An entropy bound for a polygonal well

(a) A particle in the plane has H = −∇² + N (ħ²/2m = 1), where N = max[|−x − y|, |x − 3y|]. Enclose its lowest energy E₀.
(b) As in (a), with N = max[|x − 3y|, |2x − y|, |x + y|].
(c) As in (a), with N = max[|y − 4x|, |x − 3y|].

Bounds are rounded outwards (lower ones down, upper ones up). Percentage gaps come from the rounded numbers as printed.

(a) Cut the polygon N ≤ 1 into triangles from the origin, which come in opposite pairs. Half of the polygon's sides are
  −x − y = 1 from (−1, 0) to (−1/2, −1/2): area 1/4, |∇N|² = 2
  x − 3y = 1 from (−1/2, −1/2) to (1, 0): area 1/4, |∇N|² = 10
So its area is A = 2(1/4 + 1/4) = 1, and |∇N|² has the mean μ = 2(1/2 + 5/2) = 6.

The logarithmic Sobolev inequality and Gibbs's principle give βE₀ ≥ 2 + ln(πβ/Z) for every β > 0, where Z = ∫exp(−βN) = 2A/β². The best β makes the right side 3. The logarithmic Sobolev bound is E₀ ≥ 3(π/(2eA))^(1/3) = 3(π/(2e))^(1/3) > 2.49.

The state exp(−aN²/2) has the energy μa + √(π/(4a)). The best width of the trial state gives E₀ ≤ 3(πμ/16)^(1/3) = 3(3π/8)^(1/3) < 3.17.

So 2.49 ≤ E₀ ≤ 3.17, a gap of 21% of the upper bound. A grid gives about 2.76 (uncertified).

(b) Half of the polygon's sides are
  x − 3y = 1 from (−1/2, −1/2) to (2/5, −1/5): area 3/20, |∇N|² = 10
  2x − y = 1 from (2/5, −1/5) to (2/3, 1/3): area 2/15, |∇N|² = 5
  x + y = 1 from (2/3, 1/3) to (1/2, 1/2): area 1/12, |∇N|² = 2
So its area is A = 2(3/20 + 2/15 + 1/12) = 11/15, and |∇N|² has the mean μ = 2(3/2 + 2/3 + 1/6)/(11/15) = 70/11.

The logarithmic Sobolev bound is E₀ ≥ 3(π/(2eA))^(1/3) = 3(15π/(22e))^(1/3) > 2.77.

The best width of the trial state gives E₀ ≤ 3(πμ/16)^(1/3) = 3(35π/88)^(1/3) < 3.24.

So 2.77 ≤ E₀ ≤ 3.24, a gap of 15% of the upper bound. A grid gives about 2.96 (uncertified).

(c) Half of the polygon's sides are
  y − 4x = 1 from (−2/11, 3/11) to (−4/11, −5/11): area 1/11, |∇N|² = 17
  x − 3y = 1 from (−4/11, −5/11) to (2/11, −3/11): area 1/11, |∇N|² = 10
So its area is A = 2(1/11 + 1/11) = 4/11, and |∇N|² has the mean μ = 2(17/11 + 10/11)/(4/11) = 27/2.

The logarithmic Sobolev bound is E₀ ≥ 3(π/(2eA))^(1/3) = 3(11π/(8e))^(1/3) > 3.50.

The best width of the trial state gives E₀ ≤ 3(πμ/16)^(1/3) = 3(27π/32)^(1/3) < 4.16.

So 3.50 ≤ E₀ ≤ 4.16, a gap of 16% of the upper bound. A grid gives about 3.69 (uncertified).